Density-matrix conditions for a 10-site piece of the triangular lattice in the Hubbard model

The sites, with one orbital each, lie on a triangular grid:

   1
 2   3   4       5
       6   7   8
         9  10

The 15 nearest-neighbour bonds are 1–2–3–4, 6–7–8, 9–10, 1–3, 3–6, 4–6, 4–7, 5–8, 6–9, 7–9, 7–10 and 8–10. The Hamiltonian is H = −t Σ hᵢⱼ + U Σ nᵢ↑nᵢ↓, where hᵢⱼ = Σσ (c†ᵢσ cⱼσ + h.c.) hops along a bond. Here t = −1 and U = 3, so energies are in units of |t|.

We bound E₀, the lowest energy of this finite lattice model with eight electrons and any spin, by minimizing ⟨H⟩ under conditions that every two-electron density matrix obeys. The dual solutions are verified in interval arithmetic.

Bounds are rounded outwards (lower ones down, upper ones up). Gaps, gains and their percentages come from the printed numbers.

The one-electron levels are −2.032, −1.874, −1.228, −1 (twice), −0.302, 0.535, 1.195, 2.233 and 3.472, so eight free electrons leave an open shell, with two in the two orbitals at −1. The best determinant found, with Sᶻ = 1, gives E₀ ≤ −8.307 and a Lanczos vector of spin 1 over 44,100 determinants gives E₀ ≤ −9.070, a correlation energy of 0.763.

Averaged over spin rotations and the symmetry (1↔2), the one- and two-electron density matrices have 1883 distinct entries, which fix ⟨H⟩ and are tied by ⟨Σnᵢ⟩ = 8 and ⟨c†c(Σnᵢ − 8)⟩ = 0. Condition D asks for ⟨A†A⟩ ≥ 0 for every combination A of products cc, which gives blocks of 55 singlet and 45 triplet pairs. Alone, it lets all 28 electron pairs take the ground state of two electrons with the one-body terms divided by 7. That energy is at least −0.5191 for a singlet and −0.5581 for a triplet, so E₀ ≥ 28×(−0.5581) = −15.6268. This puts 4.00 electrons in one orbital.

Q does the same for c†c†, and G for c†c less a constant, with 100 charge and 100 spin operators. T1 and T2 ask for ⟨A†A + AA†⟩ ≥ 0 with A made of ccc or of c†cc, in which three-electron terms cancel. Here their terms lie on at most two sites or on one of the 24 connected triples. Symmetry splits the blocks further.

conditions | largest block | seconds | E₀ ≥ | gap/correlation energy
DQ | 46 | 2.7 | −10.546 | 193%
DG | 82 | 5.1 | −9.536 | 61%
DQG | 82 | 5.3 | −9.450 | 50%
DQG + T1 | 116 | 6.1 | −9.393 | 42%
DQG + T2 terms within a bond | 90 | 5.7 | −9.447 | 49%
DQG + T2 terms on any two sites | 228 | 7.8 | −9.404 | 44%
DQG + T1 + T2 | 357 | 26 | −9.285 | 28%

The optima found violate the missing conditions by these lowest eigenvalues, for A with a unit vector of coefficients over distinct products of spin orbitals.

optimum | Q (singlet, triplet) | G (charge, spin) | T1 (spin ½, 3/2) | T2 (spin ½, 3/2)
D | −3.0, −1.0 | −12, −2.7 | −2.6, −0.93 | −9.8, −2.0
DQ | imposed | −0.28, −0.31 | −0.079, −0.035 | −0.34, −0.30
DG | −0.10, −0.0075 | imposed | −0.093, ≥ 0 | −0.068, −0.017
DQG | imposed | imposed | −0.022, ≥ 0 | −0.033, −0.016
DQG + T1 | imposed | imposed | imposed | −0.019, −0.014

A most violated T2 operator at the DQG optimum has 2%, 71% and 27% of its weight on one, two and three sites. Of the 0.165 that T1 and T2 gain together, T1 alone brings 35% and T2 within bonds 2%. Taking one block out of DQG lowers its unrounded bound by 0.407 for D's singlets, 0.262 for G's spin block, 0.085 for Q's singlets, 0.038 for D's triplets and 0.038 for G's charge block, and by under 0.001 for Q's triplets. Some of the uncertified optimal moments compare with the symmetry-averaged trial state's as follows.

moment | DQ | DQG | all five | trial state
⟨n₁⟩ | 0.807 | 0.752 | 0.742 | 0.712
⟨n₃⟩ | 0.829 | 0.844 | 0.849 | 0.858
⟨n₄⟩ | 0.798 | 0.811 | 0.806 | 0.807
⟨n₅⟩ | 0.716 | 0.730 | 0.731 | 0.754
⟨n₆⟩ | 0.838 | 0.852 | 0.853 | 0.856
⟨n₁↑n₁↓⟩ | 0.010 | 0.012 | 0.015 | 0.012
⟨n₃↑n₃↓⟩ | 0.032 | 0.085 | 0.103 | 0.118
⟨n₄↑n₄↓⟩ | 0.022 | 0.052 | 0.059 | 0.074
⟨n₅↑n₅↓⟩ | 0.006 | 0.027 | 0.034 | 0.042
⟨n₆↑n₆↓⟩ | 0.035 | 0.077 | 0.086 | 0.100
⟨h₁₂⟩ | −0.878 | −0.682 | −0.629 | −0.577
⟨h₁₃⟩ | −0.663 | −0.734 | −0.763 | −0.779
⟨h₃₄⟩ | −0.785 | −0.771 | −0.771 | −0.796
⟨h₃₆⟩ | −0.715 | −0.715 | −0.748 | −0.719
⟨h₄₆⟩ | −0.532 | −0.540 | −0.524 | −0.523
⟨S₁·S₂⟩ | −0.264 | −0.005 | 0.039 | 0.096
⟨S₁·S₃⟩ | −0.100 | −0.051 | −0.052 | −0.044
⟨S₃·S₄⟩ | −0.186 | −0.106 | −0.102 | −0.103
⟨S₃·S₆⟩ | −0.159 | −0.100 | −0.101 | −0.084
natural occupation 3 | 1.780 | 1.687 | 1.690 | 1.792
natural occupation 4 | 1.246 | 1.093 | 1.056 | 1.000
natural occupation 5 | 0.799 | 0.909 | 0.977 | 1.000
natural occupation 6 | 0.098 | 0.253 | 0.249 | 0.202

As U varies, the first three rungs give these lower bounds.

U | best determinant | trial spin | E₀ ≤ | DQ | DG | DQG | last gap/correlation energy
−4 | −21.377 | 0 | −22.445 | −113.582 | −22.868 | −22.847 | 38%
1 | −10.837 | 1 | −10.945 | −11.296 | −11.016 | −11.000 | 51%
2 | −9.460 | 1 | −9.887 | −10.820 | −10.134 | −10.082 | 46%
4 | −7.494 | 1 | −8.453 | −10.368 | −9.130 | −9.020 | 59%
8 | −6.107 | 1 | −7.141 | −10.026 | −8.387 | −8.210 | 103%
16 | −5.775 | 1 | −6.327 | −9.808 | −7.992 | −7.743 | 257%